Density-matrix bounds for singlet dichlorocarbene (CCl₂) as the orbital space grows

The model geometry, chosen for the singlet, is C2v, with these bond lengths in Å: each C–Cl 1.72. Angle: Cl1–C–Cl2 109°. H(M) is the Coulomb Hamiltonian of 6 electrons in the 3 highest filled orbitals of restricted Hartree–Fock/cc-pVDZ and the first M − 3 of their MP2 natural virtual orbitals, with 17 inner orbitals (8 a₁, 1 a₂, 2 b₁, 6 b₂) kept full. This finite model is defined by its integrals in double precision, and its lower bounds say nothing about the continuum.

Orbitals (C2v labels; main atomic weights; outer means beyond the valence shells):
1 (a₂): nonbonding π; Cl 3p 100%
2 (b₂): nonbonding; Cl 3p 100%
3 (a₁): in-plane π*(C–Cl); Cl 3p 42%, C 2p 38%
4 (b₁): π*(C–Cl); C 2p 69%, Cl 3p 13%, non-valence 18%
5 (b₂): σ*(C–Cl); C 2p 51%, Cl 3p 25%, non-valence 17%
6 (a₁): partly outer
7 (a₁): outer
8 (a₂), 9 (b₂), 10 (a₁), 11 (b₁), 12 (b₂), 13 (a₂): outer Cl d
14 (b₁): outer

E(M) is its lowest singlet eigenvalue, in millihartree (mEh) from the Hartree–Fock determinant Φ, at −956.7635 hartree. How tight are the lower bounds at M = 4, 5, 6, 9, 10, 12 and 14, and does a bound for one space hold in the next?

Energy bounds are rounded outwards (lower ones down, upper ones up), and the tabulated MP2, CCSD and CCSD(T) energies towards E. The gaps and percentages that follow come from the printed numbers, and are rounded up where marked ≤.

⟨H⟩ is linear in the one- and two-electron density matrices (the moments), so its minimum under conditions that every state obeys is a lower bound, here certified in interval arithmetic. The minimizing moments are called the optimum. With annihilators a, occupations n = a†a and their total N, ⟨B†B⟩ ≥ 0 for any linear combination B of monomials aa (D), a†a† (Q) or a†a (G). For aaa (T1) or a†aa (T2), the three-electron terms cancel in ⟨B†B + BB†⟩ ≥ 0. The moments are spin-invariant, and obey the sum rules ⟨X(N − 6)⟩ = ⟨XS_z⟩ = 0 for X = 1 or a†a.

The MP2 occupations of orbitals 4 to 14 are 0.0092, 0.0068, 0.0056, 0.0043, 0.0036, 0.0036, 0.0031, 0.0030, 0.0025, 0.0022, 0.0019. Full CI gives the trial states Ψ, which are numerically exact.
M | determinants | totally symmetric singlet functions | distinct moments | E ≤
4 | C(4,3)² = 16 | 4 | 32 | −3.9633
5 | C(5,3)² = 100 | 17 | 64 | −10.7515
6 | C(6,3)² = 400 | 52 | 117 | −16.9718
9 | C(9,3)² = 7,056 | 666 | 492 | −31.1495
10 | C(10,3)² = 14,400 | 1,294 | 737 | −35.5683
12 | C(12,3)² = 48,400 | 4,022 | 1,446 | −44.37
14 | C(14,3)² = 132,496 | 10,472 | 2,581 | −52.26

Lower bounds, each with its gap over the correlation energy −E(M) and its seconds (– was not run):
M | DQ | DQG | DQG+T1 | DQG+T1+T2
4 | −3.9634 (≤ 0.0026%, 0.01) | −3.9634 (≤ 0.0026%, 0.02) | −3.9634 (≤ 0.0026%, 0.03) | −3.9634 (≤ 0.0026%, 0.04)
5 | −29.98 (179%, 0.02) | −10.9076 (1.5%, 0.03) | −10.8048 (0.50%, 0.05) | −10.7517 (≤ 0.0019%, 0.1)
6 | −85.9 (406%, 0.02) | −17.889 (5.4%, 0.04) | −17.276 (1.8%, 0.09) | −16.9890 (0.10%, 0.3)
9 | −143.9 (362%, 0.1) | −35.24 (13%, 0.2) | −33.94 (9.0%, 0.6) | −31.2147 (0.21%, 3.7)
10 | −157.2 (342%, 0.3) | −41.67 (17%, 0.6) | −40.25 (13%, 1.5) | −35.6847 (0.33%, 11)
12 | −182.9 (312%, 3.0) | −51.11 (15%, 3.7) | −50.17 (13%, 21) | –
14 | −211.2 (304%, 50) | −59.09 (13%, 66) | −58.45 (12%, 50) | –
At M = 4 there are only two holes, for which Q is exact.

At M = 5 (moments are uncertified), the DQG optimum violates T1, for example on orbitals 1 [nonbonding π], 3 [in-plane π*(C–Cl)], 4 [π*(C–Cl)] and 5 [σ*(C–Cl)]. Take B₁ = a₃↑a₁↓a₁↑, B₂ = a₄↓a₄↑a₃↑ and B₃ = a₅↓a₅↑a₃↑ (braces are anticommutators).
rounded mean of | Ψ | DQG
{B₁†, B₁} = n₁↑n₁↓n₃↑ + (1−n₁↑)(1−n₁↓)(1−n₃↑) = 1 − n₁↑ − n₁↓ − n₃↑ + n₁↑n₁↓ + n₁↑n₃↑ + n₁↓n₃↑ | 0.98857 | 0.98852
{B₂†, B₂} = n₃↑n₄↑n₄↓ + (1−n₃↑)(1−n₄↑)(1−n₄↓) | 0.00573 | 0.00577
{B₃†, B₃} = n₃↑n₅↑n₅↓ + (1−n₃↑)(1−n₅↑)(1−n₅↓) | 0.00246 | 0.00239
{B₁†, B₂} = [n₃↑ + (1−n₃↑)]a†₁↑a†₁↓a₄↓a₄↑ = a†₁↑a†₁↓a₄↓a₄↑ | −0.04951 | −0.05070
{B₁†, B₃} = [n₃↑ + (1−n₃↑)]a†₁↑a†₁↓a₅↓a₅↑ = a†₁↑a†₁↓a₅↓a₅↑ | −0.00540 | −0.00641
{B₂†, B₃} = [n₃↑ + (1−n₃↑)]a†₄↑a†₄↓a₅↓a₅↑ = a†₄↑a†₄↓a₅↓a₅↑ | 0.00302 | 0.00315
For B = B₁ + 19B₂ − 22B₃, the last column gives ⟨B†B + BB†⟩ = 0.98852 + 361×0.00577 + 484×0.00239 − 38×0.05070 + 44×0.00641 − 836×0.00315 = −0.04971, against 0.07924 in Ψ. Alone, this 3×3 block gives E ≥ −10.9039, closing 2.4% of the gap.

At M = 5, the DQG optimum violates T2, for example on orbitals 1 [nonbonding π], 3 [in-plane π*(C–Cl)], 4 [π*(C–Cl)] and 5 [σ*(C–Cl)]. Take B₁ = a†₅↓a₄↑a₃↑ and B₂ = a†₃↓a₃↑a₁↑.
rounded mean of | Ψ | DQG
{B₁†, B₁} = n₃↑n₄↑(1−n₅↓) + (1−n₃↑)(1−n₄↑)n₅↓ = n₅↓ + n₃↑n₄↑ − n₃↑n₅↓ − n₄↑n₅↓ | 0.00573 | 0.00582
{B₂†, B₂} = n₁↑n₃↑(1−n₃↓) + (1−n₁↑)(1−n₃↑)n₃↓ | 0.00154 | 0.00139
{B₁†, B₂} = −[n₃↑ + (1−n₃↑)]a†₃↓a†₄↑a₅↓a₁↑ = −a†₃↓a†₄↑a₅↓a₁↑ | 0.00296 | 0.00295
In the last column the cross term's size exceeds the Cauchy–Schwarz limit √(0.00582×0.00139) = 0.00284. For B = B₁ − 2B₂, ⟨B†B + BB†⟩ = 0.00582 + 4×0.00139 − 4×0.00295 = −0.00042, against 0.00005 in Ψ. Alone, this 2×2 block gives E ≥ −10.8807, closing 17% of the gap.

At M = 6, the DQG optimum violates T1, for example on orbitals 1 [nonbonding π], 3 [in-plane π*(C–Cl)], 4 [π*(C–Cl)] and 5 [σ*(C–Cl)]. Take B₁ = a₅↓a₅↑a₁↑ and B₂ = a₅↑a₄↑a₃↓.
rounded mean of | Ψ | DQG
{B₁†, B₁} = n₁↑n₅↑n₅↓ + (1−n₁↑)(1−n₅↑)(1−n₅↓) = 1 − n₁↑ − n₅↑ − n₅↓ + n₁↑n₅↑ + n₁↑n₅↓ + n₅↑n₅↓ | 0.0068 | 0.0080
{B₂†, B₂} = n₃↓n₄↑n₅↑ + (1−n₃↓)(1−n₄↑)(1−n₅↑) | 0.0023 | 0.0007
{B₁†, B₂} = −[n₅↑ + (1−n₅↑)]a†₁↑a†₅↓a₄↑a₃↓ = −a†₁↑a†₅↓a₄↑a₃↓ | 0.0035 | 0.0034
In the last column the cross term's size exceeds the Cauchy–Schwarz limit √(0.0080×0.0007) = 0.0024. For B = B₁ − 2B₂, ⟨B†B + BB†⟩ = 0.0080 + 4×0.0007 − 4×0.0034 = −0.0028, against 0.0020 in Ψ. Alone, this 2×2 block gives E ≥ −17.787, closing 11% of the gap.

At M = 6, the DQG optimum violates T2, for example on orbitals 3 [in-plane π*(C–Cl)], 5 [σ*(C–Cl)] and 6 [partly outer]. Take B₁ = a†₅↓a₆↑a₃↑ and B₂ = a†₆↓a₅↑a₃↑.
rounded mean of | Ψ | DQG
{B₁†, B₁} = n₃↑(1−n₅↓)n₆↑ + (1−n₃↑)n₅↓(1−n₆↑) = n₅↓ − n₃↑n₅↓ + n₃↑n₆↑ − n₅↓n₆↑ | 0.0054 | 0.0058
{B₂†, B₂} = n₃↑n₅↑(1−n₆↓) + (1−n₃↑)(1−n₅↑)n₆↓ | 0.0006 | −0.0001
{B₁†, B₂} = −[n₃↑ + (1−n₃↑)]a†₆↑a†₆↓a₅↓a₅↑ = −a†₆↑a†₆↓a₅↓a₅↑ | −0.0013 | −0.0017
The last column's −0.0001 for B₂ is already impossible, and the cross term makes it worse. For B = B₁ + 3B₂, ⟨B†B + BB†⟩ = 0.0058 − 9×0.0001 − 6×0.0017 = −0.0053, against 0.0030 in Ψ. Alone, this 2×2 block gives E ≥ −17.833, closing 6.1% of the gap.

The best bounds enclose the fall in E at each step. The last two columns name the first trial state that lies below the smaller space's lower bound.
step | at least | at most | undercuts DQG | undercuts DQ
4 → 5 | −3.9634 − (−10.7515) = 6.7881 | −3.9633 − (−10.7517) = 6.7884 | M = 5 | M = 5
5 → 6 | −10.7517 − (−16.9718) = 6.2201 | −10.7515 − (−16.9890) = 6.2375 | M = 6 | M = 9
6 → 9 | −16.9890 − (−31.1495) = 14.1605 | −16.9718 − (−31.2147) = 14.2429 | M = 9 | none here
9 → 10 | −31.2147 − (−35.5683) = 4.3536 | −31.1495 − (−35.6847) = 4.5352 | M = 10 | none here
10 → 12 | −35.6847 − (−44.37) = 8.6853 | −35.5683 − (−50.17) = 14.6017 | M = 12 | none here
12 → 14 | −50.17 − (−52.26) = 2.09 | −44.37 − (−58.45) = 14.08 | M = 14 | none here
So a bound does not carry over: the best one for M = 4, 5, 6, 9, 10 or 12 is provably false in the next space.

Floating-point approximations, and the side of E(M) on which the bounds put them:
M | MP2 | CCSD | CCSD(T)
4 | −2.54 above | −3.9633 undecided | −3.9633 undecided
5 | −7.4 above | −10.725 above | −10.7412 above
6 | −13.0 above | −16.891 above | −16.951 above
9 | −24.9 above | −30.989 above | −31.108 above
10 | −28.7 above | −35.31 above | −35.514 above
12 | −36.9 above | −43.88 above | −44.31 above
14 | −43.8 above | −51.62 above | −52.19 above
With all 30 virtual orbitals, MP2 gives −63.3.